Magnetization curves of an Ising model on the checkerboard lattice, with J₁, J₂, J₂′ and J₃

The infinite checkerboard lattice consists of the integer points (x, y) with x + y odd, with metric R² = x² + y². Only symmetries that also keep the grid of points with x and y both even count. Each site has a spin σ = ±1, and H = Σ J σᵢσⱼ, counting each pair once, with couplings labelled by symmetry class.

class | R² | example | pairs per site
1 | 2 | (1,0) to (0,1) | 2
2 | 4 | (−1,0) to (1,0) | 1
2′ | 4 | (0,1) to (2,1) | 1
3 | 8 | (−1,0) to (1,2) | 2

Bound the least energy per site E₀ at each magnetization M from 0 to 1, for (J₁, J₂, J₂′, J₃) = (5, −1, 1, 1), (3, 1, −1, 1), (20, 11, 4, 4), (20, 1, 8, 2), (10, 5, 7, 2), (10, 5, 5, 2), (5, 1, 3, 2) and (12, 9, 5, 6).

With spatial averages M = ⟨σ⟩ and C = ⟨σᵢσⱼ⟩, the energy per site is E = 2J₁C₁ + J₂C₂ + J₂′C₂′ + 2J₃C₃. An inequality that holds in every state of a small cluster can be averaged over all the cluster's symmetry images. That makes it a linear constraint on these moments in any configuration, periodic or not. Below, a, b, c, … are the values on a cluster's sites, in order, and brackets give the classes of their pairs. Coexisting domains of two structures attain the chord between their points (M, E). Kanamori's method proves a chord to be E₀ by writing E minus the chord as a sum of nonnegative terms.

For (5, −1, 1, 1), E = 10C₁ − C₂ + C₂′ + 2C₃. A search of periodic cells suggests these structures, with moments (M, C₁, C₂, C₂′, C₃):
I: σ = −1 only where x ≡ 1 mod 2 (2-site cell); (0, −1, 1, 1, 1); E = −8
II: σ = −1 only where y ≡ 0 mod 3 (6-site cell); (1/3, −1/3, 1/3, 1/3, −1/3); E = −4
III: σ = −1 only where y ≡ 0 mod 4 (4-site cell); (1/2, 0, 1, 0, 0); E = −1
IV: σ = +1 everywhere; (1, 1, 1, 1, 1); E = 12

On the pair a (1,0), b (0,1) [in class 1], L₁ = ⟨(1−a)(1−b)⟩ = 1 − 2M + C₁ ≥ 0.
On the right triangle a (−1,0), b (1,0), c (1,2) [ab in class 2; bc in 2′; ac in 3], ⟨(a−b+c)²⟩ = 3 − 2C₂ − 2C₂′ + 2C₃ ≥ 1, as the sum is odd, so L₂ = 1 − C₂ − C₂′ + C₃ ≥ 0.
On (0,−1), (1,0), (2,1) [ab, bc in 1; ac in 3], (a+b+c)² ≥ 1 gives L₃ = 1 + 2C₁ + C₃ ≥ 0.
On the square a (1,0), b (0,1), c (2,1), d (1,2) [ab, ac, bd, cd in 1; ad, bc in 2′], ⟨(a+b+c+d−1)²⟩ = 5 − 8M + 8C₁ + 4C₂′ ≥ 1, so L₄ = 1 − 2M + 2C₁ + C₂′ ≥ 0.
Chord I–II is exact, as E − (12M − 8) = 4L₁ + L₂ + L₃ + 2L₄ ≥ 0.
On (−1,0), (1,2) [in class 3], L₅ = ⟨(1−a)(1−b)⟩ = 1 − 2M + C₃ ≥ 0.
Chord II–III is exact, as E − (18M − 10) = 6L₁ + L₂ + 2L₄ + L₅ ≥ 0.
On (0,1), (2,1) [in class 2′], L₆ = ⟨(1−a)(1−b)⟩ = 1 − 2M + C₂′ ≥ 0.
Chord III–IV is exact, as E − (26M − 14) = 10L₁ + 2L₅ + L₆ + (1 − C₂) ≥ 0.

So in a field, with energy E − hM, M = 0 for 0 < h < 12, M = 1/3 for 12 < h < 18, M = 1/2 for 18 < h < 26 and M = 1 for h > 26. A linear program at fixed M also bounds E₀, starting from the range that the one-site moment leaves each term alone (Fréchet's inequalities). The table gives its bound at the M of I, II and III as larger clusters are admitted, and the worst gap there, relative to the 8 by which I beats a random arrangement with the same M, which has E = 0.

M | 0 | 1/3 | 1/2 | gap
each term alone (Fréchet) | −14 | −16/3 | −1 | 75%
plus L on ≤ 3 sites | −10 | −16/3 | −1 | 25%
plus L on ≤ 4 sites | −8 | −4 | −1 | 0

For (3, 1, −1, 1), E = 6C₁ + C₂ − C₂′ + 2C₃. The candidates are:
I: M = 0, E = −4
II: M = 1/3, E = −8/3
V: σ = −1 only where y ≡ 1 mod 4 (4-site cell); (1/2, 0, 0, 1, 0); E = −1
IV: M = 1, E = 8

On the square a (0,−1), b (−1,0), c (1,0), d (0,1) [ab, ac, bd, cd in 1; ad, bc in 2], ⟨(a+b+c+d−1)²⟩ = 5 − 8M + 8C₁ + 4C₂ ≥ 1, so L₇ = 1 − 2M + 2C₁ + C₂ ≥ 0.
Chord I–II is exact, as E − (4M − 4) = L₂ + L₃ + 2L₇ ≥ 0.
Chord II–V is exact, as E − (10M − 6) = 2L₁ + L₂ + L₅ + 2L₇ ≥ 0.
On (−1,0), (1,0) [in class 2], L₈ = ⟨(1−a)(1−b)⟩ = 1 − 2M + C₂ ≥ 0.
Chord V–IV is exact, as E − (18M − 10) = 6L₁ + 2L₅ + L₈ + (1 − C₂′) ≥ 0.
So M = 0 for 0 < h < 4, M = 1/3 for 4 < h < 10, M = 1/2 for 10 < h < 18 and M = 1 for h > 18. At M = 0 the linear program's bound, with Fréchet's inequalities always kept, drops from −4 to −5 without L₃ and −6 without L₇. No other single L matters there.

For (20, 11, 4, 4), E = 40C₁ + 11C₂ + 4C₂′ + 8C₃. The candidates are:
VI: σ = −1 only where 3x + y ≡ 1, 3 mod 8 (8-site cell); (0, −1/2, 0, 0, 0); E = −20
II: M = 1/3, E = −11
VII: σ = −1 only at (3,0), (−2,1), (0,1), (3,2), with periods (4,4), (4,−4) (16-site 2√2×2√2 cell); (1/2, 0, 0, 1/2, 0); E = 2
VIII: σ = −1 only where 2x − y ≡ 0 mod 5 (10-site √5×√5 cell); (3/5, 1/5, 1/5, 1/5, 1/5); E = 63/5
IV: M = 1, E = 63

On the centred square a (0,−1), b (2,−1), c (1,0), d (0,1), e (2,1) [ac, bc, cd, ce in 1; ad, be in 2; ab, de in 2′; ae, bd in 3], ⟨(a+b+2c+d+e−1)²⟩ = 9 − 12M + 16C₁ + 4C₂ + 4C₂′ + 4C₃ ≥ 1, so L₉ = 2 − 3M + 4C₁ + C₂ + C₂′ + C₃ ≥ 0.
Chord VI–II is exact, as E − (27M − 20) = 5L₃ + L₄ + 8L₇ + 3L₉ ≥ 0.
On the sites of L₉, ⟨(a+b+c+d+e−2)²⟩ = 9 − 20M + 8C₁ + 4C₂ + 4C₂′ + 4C₃ ≥ 1, so L₁₀ = 2 − 5M + 2C₁ + C₂ + C₂′ + C₃ ≥ 0.
Chord II–VII is exact, as E − (78M − 37) = 18L₁ + 4L₅ + 7L₇ + 4L₁₀ ≥ 0.
Chord VII–VIII is exact, as E − (106M − 51) = 32L₁ + 4L₅ + 7L₈ + 4L₁₀ ≥ 0.
Chord VIII–IV is exact, as E − (126M − 63) = 40L₁ + 8L₅ + 4L₆ + 11L₈ ≥ 0.
So M = 0 for 0 < h < 27, M = 1/3 for 27 < h < 78, M = 1/2 for 78 < h < 106, M = 3/5 for 106 < h < 126 and M = 1 for h > 126. At M = 0 the linear program's bound drops from −20 to −45/2 without L₃, −21 without L₄, −29 without L₇ and −43/2 without L₉. No other single L matters there.

For (20, 1, 8, 2), E = 40C₁ + C₂ + 8C₂′ + 4C₃. The candidates are:
I: M = 0, E = −27
II: M = 1/3, E = −35/3
IX: σ = −1 only at (0,−1), (3,0), (0,1), (1,4), with periods (4,4), (4,−4) (16-site 2√2×2√2 cell); (1/2, 0, 1/2, 0, 0); E = 1/2
VIII: M = 3/5, E = 53/5
IV: M = 1, E = 53

Chord I–II is exact, as E − (46M − 27) = 6L₁ + 4L₂ + 12L₄ + 5L₇ ≥ 0.
Chord II–IX is exact, as E − (73M − 36) = 24L₁ + 7L₄ + 3L₅ + L₁₀ ≥ 0.
Chord IX–VIII is exact, as E − (101M − 50) = 38L₁ + 3L₅ + 7L₆ + L₁₀ ≥ 0.
Chord VIII–IV is exact, as E − (106M − 53) = 40L₁ + 4L₅ + 8L₆ + L₈ ≥ 0.
So M = 0 for 0 < h < 46, M = 1/3 for 46 < h < 73, M = 1/2 for 73 < h < 101, M = 3/5 for 101 < h < 106 and M = 1 for h > 106. At M = 0 the linear program's bound drops from −27 to −35 without L₄ and −28 without L₇. No other single L matters there.

For (10, 5, 7, 2), E = 20C₁ + 5C₂ + 7C₂′ + 4C₃. The candidates are:
VI: M = 0, E = −10
X: σ = −1 only where 2x − y ≡ 0, 2 mod 5 (10-site √5×√5 cell); (1/5, −1/5, −1/5, −1/5, −1/5); E = −36/5
II: M = 1/3, E = −4
XI: σ = −1 only where 3x + y ≡ 1 mod 8 (8-site cell); (1/2, 0, 0, 0, 1/2); E = 2
VIII: M = 3/5, E = 36/5
IV: M = 1, E = 36

On the sites of L₉, ⟨(a+b+c+d+e)²⟩ = 5 + 8C₁ + 4C₂ + 4C₂′ + 4C₃ ≥ 1, so L₁₁ = 1 + 2C₁ + C₂ + C₂′ + C₃ ≥ 0.
Chord VI–X is exact, as E − (14M − 10) = 3L₄ + L₇ + 2L₉ + 2L₁₁ ≥ 0.
Chord X–II is exact, as E − (24M − 12) = 3L₄ + L₇ + 2L₉ + 2L₁₀ ≥ 0.
Chord II–XI is exact, as E − (36M − 16) = 4L₁ + 3L₄ + L₇ + 4L₁₀ ≥ 0.
Chord XI–VIII is exact, as E − (52M − 24) = 12L₁ + 3L₆ + L₈ + 4L₁₀ ≥ 0.
Chord VIII–IV is exact, as E − (72M − 36) = 20L₁ + 4L₅ + 7L₆ + 5L₈ ≥ 0.
So M = 0 for 0 < h < 14, M = 1/5 for 14 < h < 24, M = 1/3 for 24 < h < 36, M = 1/2 for 36 < h < 52, M = 3/5 for 52 < h < 72 and M = 1 for h > 72. At M = 0 the linear program's bound drops from −10 to −13 without L₄, −11 without L₇ and −12 without L₁₁. No other single L matters there.

For (10, 5, 5, 2), E = 20C₁ + 5C₂ + 5C₂′ + 4C₃. The candidates are:
VI: M = 0, E = −10
II: M = 1/3, E = −14/3
XI: M = 1/2, E = 2
VIII: M = 3/5, E = 34/5
IV: M = 1, E = 34

Chord VI–II is exact, as E − (16M − 10) = L₄ + L₇ + 4L₉ ≥ 0.
Chord II–XI is exact, as E − (40M − 18) = 8L₁ + L₄ + L₇ + 4L₁₀ ≥ 0.
Chord XI–VIII is exact, as E − (48M − 22) = 12L₁ + L₆ + L₈ + 4L₁₀ ≥ 0.
Chord VIII–IV is exact, as E − (68M − 34) = 20L₁ + 4L₅ + 5L₆ + 5L₈ ≥ 0.
So M = 0 for 0 < h < 16, M = 1/3 for 16 < h < 40, M = 1/2 for 40 < h < 48, M = 3/5 for 48 < h < 68 and M = 1 for h > 68. At M = 0 the linear program's bound drops from −10 to −11 without L₄ and −11 without L₇. No other single L matters there.

For (5, 1, 3, 2), E = 10C₁ + C₂ + 3C₂′ + 4C₃. The candidates are:
XII: σ = −1 only at (1,0), (3,0), (0,1), (0,3), with periods (4,0), (0,4) (8-site 2×2 cell); (0, 0, 1, −1, −1); E = −6
XIII: σ = −1 only at (0,−3), (1,0), (3,0), (0,1), (0,3), (1,4), (3,4), (0,7), with periods (4,0), (2,10) (20-site cell); (1/5, −1/5, 2/5, −1/5, −3/5); E = −23/5
II: M = 1/3, E = −10/3
IX: M = 1/2, E = 1/2
VIII: M = 3/5, E = 18/5
IV: M = 1, E = 18

On a (0,−1), b (2,−1), c (−1,0), d (1,0), e (0,1), f (2,1), g (1,2), add these lines, whose means follow the arrows:
  −(a + b + d + e + f + g) → −6M
  ad + bd + de + df + eg + fg → 6C₁
  ae + bf → 2C₂
  ab + dg + ef → 3C₂′
  af + be + cg → 3C₃
  ag − bc → 0, in a further class 4, with R² = 10
Over 2⁷ states the least sum is −4, so L₁₂ = 4 − 6M + 6C₁ + 2C₂ + 3C₂′ + 3C₃ ≥ 0.
Chord XII–XIII is exact, as E − (7M − 6) = 2L₃ + (3/2)L₄ + (1/2)L₅ + (1/2)L₁₂ ≥ 0.
On the sites of L₁₂, add:
  −(a + c + d + e + f + g) → −6M
  ac + ad + ce + de + df + eg + fg → 7C₁
  ae + cd → 2C₂
  dg + ef → 2C₂′
  2cg + af → 3C₃
  ag + cf − (bc + bg) → 0, in class 4
Over 2⁷ states the least sum is −4, so L₁₃ = 4 − 6M + 7C₁ + 2C₂ + 2C₂′ + 3C₃ ≥ 0.
Chord XIII–II is exact, as E − ((19/2)M − 13/2) = (5/4)L₃ + 2L₄ + (5/4)L₅ + (1/2)L₁₃ ≥ 0.
Chord II–IX is exact, as E − (23M − 11) = 4L₁ + 2L₄ + 3L₅ + L₁₀ ≥ 0.
Chord IX–VIII is exact, as E − (31M − 15) = 8L₁ + 3L₅ + 2L₆ + L₁₀ ≥ 0.
Chord VIII–IV is exact, as E − (36M − 18) = 10L₁ + 4L₅ + 3L₆ + L₈ ≥ 0.
So M = 0 for 0 < h < 7, M = 1/5 for 7 < h < 19/2, M = 1/3 for 19/2 < h < 23, M = 1/2 for 23 < h < 31, M = 3/5 for 31 < h < 36 and M = 1 for h > 36. At M = 0 the linear program's bound drops from −6 to −13/2 without L₃ and −7 without L₄. No other single L matters there.

For (12, 9, 5, 6), E = 24C₁ + 9C₂ + 5C₂′ + 12C₃. The candidates are:
XIV: σ = −1 only at (1,0), (0,1), (2,1), (1,2), with periods (4,0), (0,4) (8-site 2×2 cell); (0, 0, −1, 1, −1); E = −16
XV: σ = −1 only at (0,−3), (1,−2), (1,0), (0,1), (2,1), (1,4), (3,4), (0,7), with periods (4,0), (2,10) (20-site cell); (1/5, −1/5, −1/5, 2/5, −3/5); E = −59/5
II: M = 1/3, E = −22/3
VII: M = 1/2, E = 5/2
VIII: M = 3/5, E = 10
IV: M = 1, E = 50

On the sites of L₁₂, add:
  −(a + b + c + d + e + f) → −6M
  ac + ad + bd + ce + de + df → 6C₁
  ae + bf + cd → 3C₂
  ab + ef → 2C₂′
  af + be + cg → 3C₃
  cf − bg → 0, in class 4
Over 2⁷ states the least sum is −4, so L₁₄ = 4 − 6M + 6C₁ + 3C₂ + 2C₂′ + 3C₃ ≥ 0.
Chord XIV–XV is exact, as E − (21M − 16) = 3L₃ + (3/2)L₅ + (3/2)L₇ + (5/2)L₁₄ ≥ 0.
On a (1,−2), b (0,−1), c (2,−1), d (−1,0), e (1,0), f (3,0), g (0,1), k (2,1), l (1,2), add:
  −(a + d + f + l) − 2(b + c + e + g + k) → −14M
  ab + ac + bd + be + ce + cf + dg + eg + ek + fk + gl + kl → 12C₁
  bg + ck + de + ef → 4C₂
  ae + bc + el + gk → 4C₂′
  ad + af + bk + cg + dl + fl → 6C₃
Over 2⁹ states the least sum is −8, so L₁₅ = 4 − 7M + 6C₁ + 2C₂ + 2C₂′ + 3C₃ ≥ 0.
Chord XV–II is exact, as E − ((67/2)M − 37/2) = (9/2)L₅ + 4L₇ + L₁₃ + (3/2)L₁₅ ≥ 0.
Chord II–VII is exact, as E − (59M − 27) = 6L₁ + 7L₅ + 4L₇ + 5L₁₀ ≥ 0.
Chord VII–VIII is exact, as E − (75M − 35) = 14L₁ + 7L₅ + 4L₈ + 5L₁₀ ≥ 0.
Chord VIII–IV is exact, as E − (100M − 50) = 24L₁ + 12L₅ + 5L₆ + 9L₈ ≥ 0.
So M = 0 for 0 < h < 21, M = 1/5 for 21 < h < 67/2, M = 1/3 for 67/2 < h < 59, M = 1/2 for 59 < h < 75, M = 3/5 for 75 < h < 100 and M = 1 for h > 100.

The searches whose results were kept took 0.6 s.